Onsager's lower bound for U⁶⁹⁺

U⁶⁹⁺ (vanadium-like uranium) has 23 electrons and a fixed nucleus, with H = Σᵢ(−½∇ᵢ² − 92/rᵢ) + W (continuum, nonrelativistic, atomic units), where W sums 1/rᵢⱼ over 253 pairs. Bound its lowest energy E by replacing W with a one-electron potential.

Bounds are rounded outwards (lower ones down, upper ones up). Gaps and percentages come from the printed numbers.

The Hartree–Fock determinant [Ar] 3d⁵ ⁶S gives E ≤ −20681. Its repulsion, 2243, is a spherical Hartree energy of 2487 less X = 244 for exchange and self-interaction. Dropping W leaves hydrogenic shells with 2, 8 and 13 electrons, so E ≥ −92²(2/2 + 8/8 + 13/18) ≥ −23041.

Smear each electron into a unit cloud ∝ exp(−|x − xᵢ|²/s²). By Newton's theorem two clouds repel by at most 1/rᵢⱼ, and the 23 clouds minus any screening charge σ have positive Coulomb energy, a square that we drop. If σ is a sum of Gaussians with charges q and radii a,

W ≥ Σᵢu(rᵢ) − D,  u(r) = Σq erf(r/√(a² + s²))/r − 1/(√(2π)s),  D = ΣΣqq′/√(π(a² + a′²)).

The electrons are now independent, so E is at least the sum of the 23 lowest levels of −½∇² − 92/r + u, less D. One Gaussian, with q = 21.3, a = 0.083 and s = 0.031, makes u = 21.3 erf(r/√0.00785)/r − 1/(0.031√(2π)) and D = 21.3²/(0.083√(2π)) ≤ 2180.68. Sturm counts bound the levels from below, per electron: 1s² −3977.57, 2s² −844.73, 2p⁶ −833.47, 3s² −339.08, 3p⁶ −331.01, 3d⁵ −312.27, so E ≥ −18870.99 − 2180.68 ≥ −21052.

Mean radii run from 0.016 to 0.16, so let each electron take, at each r, the allowed s that makes u largest. Each row refits the parameters (the first four rows start from the later ones), and its gap is measured from −20681.

Gaussians in σ | total charge | allowed widths | E ≥ | gap | gap/X | seconds
1 | 21.3 | 0.031 | −21052 | 371 | 1.52 | 0.9
3 | 22.8 | 0.028 | −21010 | 329 | 1.35 | 0.8
3 | 22.93 | 0.019, 0.047 | −20935 | 254 | 1.04 | 0.9
3 | 23 | 0.015, 0.027, 0.054 | −20917 | 236 | 0.967 | 0.9
1 | 20.3 | all | −20983 | 302 | 1.24 | 0.6
2 | 22.8 | all | −20904 | 223 | 0.914 | 0.7
3 | 22.8 | all | −20899 | 218 | 0.893 | 2

Of the first row's gap, more Gaussians alone remove 11%, free widths alone 19%, and both 41%.

With the single width 0.028, (q, a) = (1.5, 0.03), (5.4, 0.048), (15.9, 0.12) gives D ≤ 2241.41 and, per electron, the lower bounds 1s² −3957.29, 2s² −842.40, 2p⁶ −828.12, 3s² −336.06, 3p⁶ −328.21, 3d⁵ −311.79, so E ≥ −18768.43 − 2241.41 ≥ −21010.

The last row's (q, a) = (2, 0.017), (6.5, 0.049), (14.3, 0.13) gives D ≤ 2349.32 (the unrounded sum of self-energies near 93.9, 344, 628 and cross terms near 283, 246, 755). At a few radii, with one term for each Gaussian and the smeared electron's self-energy last, adding the terms as rounded:

r | best s | u(r) | screened charge 92 − ru
0.01 | 0.011 | 103 + 144 + 123 − 36 = 334 | 88.7
0.02 | 0.014 | 80 + 137 + 122 − 28 = 311 | 85.8
0.05 | 0.024 | 39.4 + 104.7 + 116.5 − 16.6 = 244.0 | 79.8
0.1 | 0.040 | 20.0 + 63.4 + 100.3 − 10.0 = 173.7 | 74.6
0.2 | 0.076 | 10.0 + 32.4 + 67.2 − 5.2 = 104.4 | 71.1

Its lowest levels, beside those of the bare nucleus:

subshell | electrons | −92²/2n² | level ≥ | running sum
1s | 2 | −4232 | −3913.20 | −7826.40
2s | 2 | −1058 | −835.86 | −9498.12
2p | 6 | −1058 | −818.38 | −14408.40
3s | 2 | −470 | −330.45 | −15069.30
3p | 6 | −470 | −322.62 | −17005.02
3d | 5 | −470 | −308.78 | −18548.92

So E ≥ −18548.92 − 2349.32 ≥ −20899, and the gap of 218 is 1.1% of the upper bound's size and 9.7% of the repulsion. Deleting each Gaussian in turn, without refitting, costs 84, 353 and 631.

Evaluating each step in the determinant splits the gap (uncertified):

source | first row | last row
smearing | 192.4 | 97.7
square: clouds about their mean | 137.0 | 118.1
square: that mean minus σ | 37.2 | 0.3
the rest: orbital relaxation, mesh and rounding | 4.4 | 1.9

The hole energy, u minus the potential of σ, stands in for exchange. Per electron:

orbital | ⟨r⟩ | s there | exchange | hole energy | ratio
1s | 0.016 | 0.013 | −32.3 | −48.9 | 1.5
2s | 0.068 | 0.029 | −12.7 | −22.3 | 1.8
2p | 0.058 | 0.026 | −12.7 | −25.1 | 2.0
3s | 0.16 | 0.060 | −5.95 | −11.1 | 1.9
3p | 0.15 | 0.057 | −5.64 | −11.9 | 2.1
3d | 0.13 | 0.050 | −6.32 | −12.8 | 2.0

Summed over the determinant's electrons, hole energies overshoot exchange by 33, 94 and 80 in shells n = 1, 2 and 3. The gap is 71% of the 3d orbital's binding energy, 305.